Two proposed lower bounds for one electron and charges 4 and 3/2 at R = 0.28

In atomic units and in the continuum, h = −∇²/2 − 4/r₁ − 3/(2r₂), with the centres fixed 0.28 apart. E is its lowest level.
Test these claims.
(a) By Teller's theorem the total energy, with the repulsion 6/0.28, is at least that of the separated parts, so E ≥ −8 − 6/0.28.
(b) The 1s orbital of the first centre is that atom's exact ground state, so perturbing it to first order gives E ≥ −8 − (3/2)·(1 − 2.12·e^(−2.24))/0.28.

Final and intermediate bounds are rounded outwards (lower ones down, upper ones up) unless marked otherwise, with their coefficients and those of P rounded in the safe direction. The gap comes from the printed bounds.

1. A bound that holds. Put ξ = (r₁ + r₂)/0.28, η = (r₂ − r₁)/0.28, x = (1 − η)/2 and ψ = (ξ + c)^σ·e^(βη − pξ)P(x), with σ = 1.54/(2p) − 1. Then hψ/ψ + 2p²/0.28² = (GP/P − f)/(2r₁r₂), where y = 1/(ξ + c),
f = σ[2pc + σ + 1 − 2(p(c² − 1) + cσ)y + (σ − 1)(c² − 1)y²] and GP = x(1 − x)(4(p² − β²)P + 4βP′ − P″) + (1 − 2x)((2β − 0.7)P − P′).
By Barta's inequality, P > 0 and GP ≥ P·max f prove that h is at least −2p²/R², with R the distance between the centres. P comes from the power series, and a polynomial is nonnegative on [0, 1] if its coefficients' running sums are.
At p = 0.708, σ = 1.54/1.416 − 1 ≈ 0.087571, and c = 0.95 gives f ≤ 0.2131 − 0.0024y + 0.0078y² ≤ 0.2140 for 0 < y ≤ 1/1.95.
With β = 0.3, P = 1 − 0.32x + 0.23x² has GP − 0.2140P = 0.006 + 0.001536x + 0.00830608x² + 0.3987808x³ − 0.37836288x⁴, with running sums 0.006, 0.007536, 0.01584208, 0.41462288, 0.03626.
So E ≥ −2·0.708²/0.28² ≥ −12.788.

2. A trial state. Take e^(−0.67ξ)Y with Y = 1 + 0.4η + 0.1η². The volume element is (ξ² − η²)dξ dη. So for charges Z₁ and Z₂ and a decay rate w in ξ, ⟨h⟩ = 2⟨w²(ξ² − 1) + (1 − η²)Y′²/Y² − R(Z₁ + Z₂)ξ − R(Z₁ − Z₂)η⟩/(R²⟨ξ² − η²⟩), with separate averages over ξ and η. The weight e^(−1.34ξ) on ξ > 1 gives ⟨ξ⟩ = 117/67 and ⟨ξ²⟩ = 16189/4489. Also
Y² = 1 + 0.8η + 0.36η² + 0.08η³ + 0.01η⁴ and (1 − η²)Y′² = 0.16 + 0.16η − 0.12η² − 0.16η³ − 0.04η⁴.
The weight Y² has mean 1.122 on |η| < 1, and gives ⟨η⟩ = 424/1683, ⟨η²⟩ = 4271/11781 and ⟨(1 − η²)Y′²/Y²⟩ = 56/561. So
⟨h⟩ ≈ 2(0.67²·2.60637 + 0.0998217 − 1.54·1.74627 − 0.7·0.251931)/(0.28²(3.60637 − 0.362533)), and ⟨h⟩ ≤ −12.549.

3. The claims.
(a) comes to −29.428 (rounded up). That's true, as E ≥ −12.788, but the argument fails. Teller's theorem is about the Thomas–Fermi functional, not the Schrödinger equation.
(b) comes to −12.149 (rounded down), and is false: the trial state lies at least 0.4 below it. E is concave in the second charge, so its tangent is an upper bound.

Result: −12.788 ≤ E ≤ −12.549. The gap is 1.9% of the trial state's total binding, 12.549.